Proving the ground-state spin of a seven-site cluster with 15 bonds as a hopping varies

The seven sites have one orbital each, and the 15 bonds are 1–2–…–7, 1–4, 1–6, 2–4, 2–5, 2–6, 2–7, 3–6, 4–6 and 4–7. The Hamiltonian is H = −t Σ hᵢⱼ + U Σ nᵢ↑nᵢ↓, where hᵢⱼ = Σσ (c†ᵢσ cⱼσ + h.c.) hops along a bond. Here t = 1 and U = 6, so energies are in units of t.

Let H(λ) be this Hamiltonian with the hopping on 2–4 multiplied by λ. E(S) is the finite model's lowest energy with nine electrons and total spin S. Which spin is lowest at each point of 0.2 ≤ λ ≤ 2.4?

Lower bounds are rounded down, intervals where the spin is proved are rounded inwards, and those that contain a crossing outwards. Percentages come from the printed intervals.

Values on a grid prove nothing in between, but each E is a minimum of functions linear in λ, and so is concave. It therefore lies above the chord through any two lower bounds, between their points, and below the straight line ⟨H(λ)⟩ of any one trial state, whose slope is that state's hopping energy on the scaled bonds per unit λ. The lower bounds below come from verified Cholesky factorizations (the numbers of multiplets are 490 for S = 1/2 and 224 for S = 3/2; 0.7 s in all), and the lines from the lowest state at each point, rounded upwards.

λ | E(1/2) ≥ | line above E(1/2) | E(3/2) ≥ | line above E(3/2) | other spins ≥
0.2 | 6.4619 | 6.2881 + 0.8698λ | 6.5945 | 6.4196 + 0.875λ | 7.7103
0.42 | 6.6482 | 6.3026 + 0.8231λ | 6.6702 | 6.7809 − 0.2632λ | 7.6283
0.445 | 6.6687 | 6.3051 + 0.8174λ | 6.6636 | 6.7819 − 0.2655λ | 7.6187
0.5 | 6.6886 | 6.8131 − 0.2487λ | 6.6489 | 6.7843 − 0.2707λ | 7.5975
1 | 6.5512 | 6.8527 − 0.3013λ | 6.5015 | 6.8203 − 0.3186λ | 7.3944
2 | 6.1938 | 7.0239 − 0.415λ | 6.1340 | 6.9676 − 0.4167λ | 6.9284
2.2 | 6.1084 | 7.0735 − 0.4386λ | 6.0487 | 7.009 − 0.4364λ | 6.8255
2.3 | 6.0272 | 9.4418 − 1.4845λ | 6.0046 | 7.0311 − 0.4462λ | 6.7728
2.4 | 5.8767 | 9.534 − 1.5238λ | 5.9595 | 7.0542 − 0.456λ | 6.7193

The lines above E(3/2) from λ = 1 and 2 meet at λ ≈ 1.5015, at a height of 6.3419. The nearest rival chord, under E(1/2), is at 6.3720 there and clears both ends too, so S = 3/2 on that whole interval. Between λ = 2.4 and 2.3, the chord under E(3/2) minus the line 9.534 − 1.5238λ above E(1/2) goes from 0.08262 to −0.02466, which gives S = 1/2 from 2.4 down to 2.323. Between λ = 2.3 and 2.4, the chord under E(1/2) minus the line 7.0311 − 0.4462λ above E(3/2) goes from 0.02236 to −0.08352, which gives S = 3/2 from 2.3 up to 2.3211. The points were chosen one at a time, each near the middle of a long stretch that was still open. Using every interval's chords and the lines from its two ends, they decide this much:

point added | proved | share of the range left open
0.2 and 2.4 | S = 1/2 on (0.2, 0.31) and (2.34, 2.4) | 92%
1 | S = 1/2 on (0.2, 0.33) and (2.33, 2.4); S = 3/2 on (0.89, 1.3) | 72%
2 | S = 1/2 on (0.2, 0.33) and (2.33, 2.4); S = 3/2 on (0.89, 2.15) | 34%
0.5 | S = 1/2 on (0.2, 0.39) and (2.33, 2.4); S = 3/2 on (0.47, 2.15) | 12%
2.2 | S = 1/2 on (0.2, 0.39) and (2.33, 2.4); S = 3/2 on (0.47, 2.28) | 5.9%
0.42 | S = 1/2 on (0.2, 0.44) and (2.324, 2.4); S = 3/2 on (0.449, 2.282) | 2.3%
2.3 | S = 1/2 on (0.2, 0.44) and (2.323, 2.4); S = 3/2 on (0.449, 2.321) | 0.50%
0.445 | S = 1/2 on (0.2, 0.4401) and (2.3222, 2.4); S = 3/2 on (0.4405, 2.3211) | 0.068%

The doublet and the quartet cross somewhere in 0.4401 ≤ λ ≤ 0.4405. At λ = 0.445 their lines' slopes are 0.8174 and −0.2655, so raising λ favours the quartet. The quartet and the doublet cross somewhere in 2.3211 ≤ λ ≤ 2.3222. At λ = 2.3 their lines' slopes are −0.4462 and −1.4845, so raising λ favours the doublet.